Quantum Max Cut on a graph with 6 vertices and 11 edges, with weights

On 6 qubits, hᵢⱼ = (1 − SWAPᵢⱼ)/2 projects on a singlet. Bound the top eigenvalue λ of Σ w hᵢⱼ over the 11 edges:
w = 3 on 1–4, 1–6, 4–6
w = 2 on 2–3, 2–5, 3–5, 3–6, 4–5
w = 1 on 1–2, 3–4, 5–6

Bounds are rounded outwards (lower ones down, upper ones up). Percentages come from the printed bounds, and the share of λ that the matching achieves is rounded down.

Any state's score bounds λ from below. A maximum cut, {1,3,5} | {2,4,6}, misses 3–5, 4–6, and scores 17/2 as a product state. Singlets on the matching 1–6, 2–3, 4–5 leave 1/4 on the other edges, and score 7 + 15/4 = 10.75.

From above, a star of d edges has Σh ≤ (d+1)/2, so the positive parts of 2⟨h⟩ − 1 form a fractional matching. Its dual, yᵢ + yⱼ ≥ w with y = 3/2 on {1,4,6} and 1 on {2,3,5}, gives λ ≤ (22 + 7.5)/2 = 14.75.

Squares of Hermitian operators are nonnegative, and expand by h² = h and {hᵢⱼ, hᵢₖ} = (hᵢⱼ + hᵢₖ − hⱼₖ)/2. Images are under (3 5)(4 6).
  (7 − 3h₁₂ − 4(h₁₄ + h₁₆))² = 49 − 21h₁₂ − 26(h₁₄ + h₁₆) − 6(h₂₄ + h₂₆) − 8h₄₆, weight 6
  (2 − (h₁₂ + h₂₃ + h₂₅))² = 4 − 2(h₁₂ + h₂₃ + h₂₅) − 0.5(h₁₃ + h₁₅ + h₃₅), weight 63
  (6 − 3h₁₄ − h₃₄ − 4h₄₅ − 2h₄₆)² = 36 − 16.5h₁₄ − 6.5h₃₄ − 20h₄₅ − 12h₄₆ − 1.5h₁₃ − 6h₁₅ − 3h₁₆ − 2h₃₅ − h₃₆ − 4h₅₆, weight 24, 2 images
  (3 − 2(h₁₄ + h₁₆ + h₄₆))² = 9 − 6(h₁₄ + h₁₆ + h₄₆), weight 22
  (3 − 2(h₂₃ + h₂₅ + h₃₅))² = 9 − 6(h₂₃ + h₂₅ + h₃₅), weight 63
The weighted sum is ≥ 0, with constant 6×49 + 63×4 + 2×24×36 + 22×9 + 63×9 = 3039. Dropping non-edges, each coefficient of −h should reach 252w:
  1–2: 6×21 + 63×2 = 252
  1–4, 1–6: 6×26 + 24×16.5 + 24×3 + 22×6 = 756
  2–3, 2–5: 63×2 + 63×6 = 504
  3–4, 5–6: 24×6.5 + 24×4 = 252
  3–5: 63×0.5 + 2×24×2 + 63×6 = 505.5
  3–6, 4–5: 24×1 + 24×20 = 504
  4–6: 6×8 + 2×24×12 + 22×6 = 756
So λ ≤ 3039/252 < 12.0596.

Diagonalization certifies 11.75558 ≤ λ ≤ 11.75559. Measured from the lower end, the stars are 25% off and these squares 2.6%. At level k of a hierarchy, a semidefinite program finds the best sum of squares of degree-k polynomials in Paulis or swaps:
  Pauli level 1 (9 moments): λ ≤ 14.6374, 25% off
  swap level 1 (34 moments): λ ≤ 11.75560, <0.001% off
  Pauli level 2 (34 moments): λ ≤ 11.75559, <0.001% off
  swap level 2 (43 moments, 0.1 s): λ ≤ 11.75559, <0.001% off

Total spin 3 scores 0. For each lower total spin S, the top eigenvalue, and its bound from swap level 1 with ⟨hS²⟩ = S(S+1)⟨h⟩ imposed:
  S = 2, irrep [5,1], dimension 6 − 1 = 5: x/2 ≈ 6.151, where x² − 21x + 107 = 0; bound 6.152
  S = 1, irrep [4,2], dimension 15 − 6 = 9: 9.965; bound 10.016
  S = 0, irrep [3,3], dimension 20 − 15 = 5: x/2 ≈ 11.756, where x³ − 52x² + 843x − 4072 = 0; bound 11.756
Only S = 0 has a bound reaching λ.

By the printed squares alone, the matching achieves 10.75/12.0596 ≥ 89.1% of λ.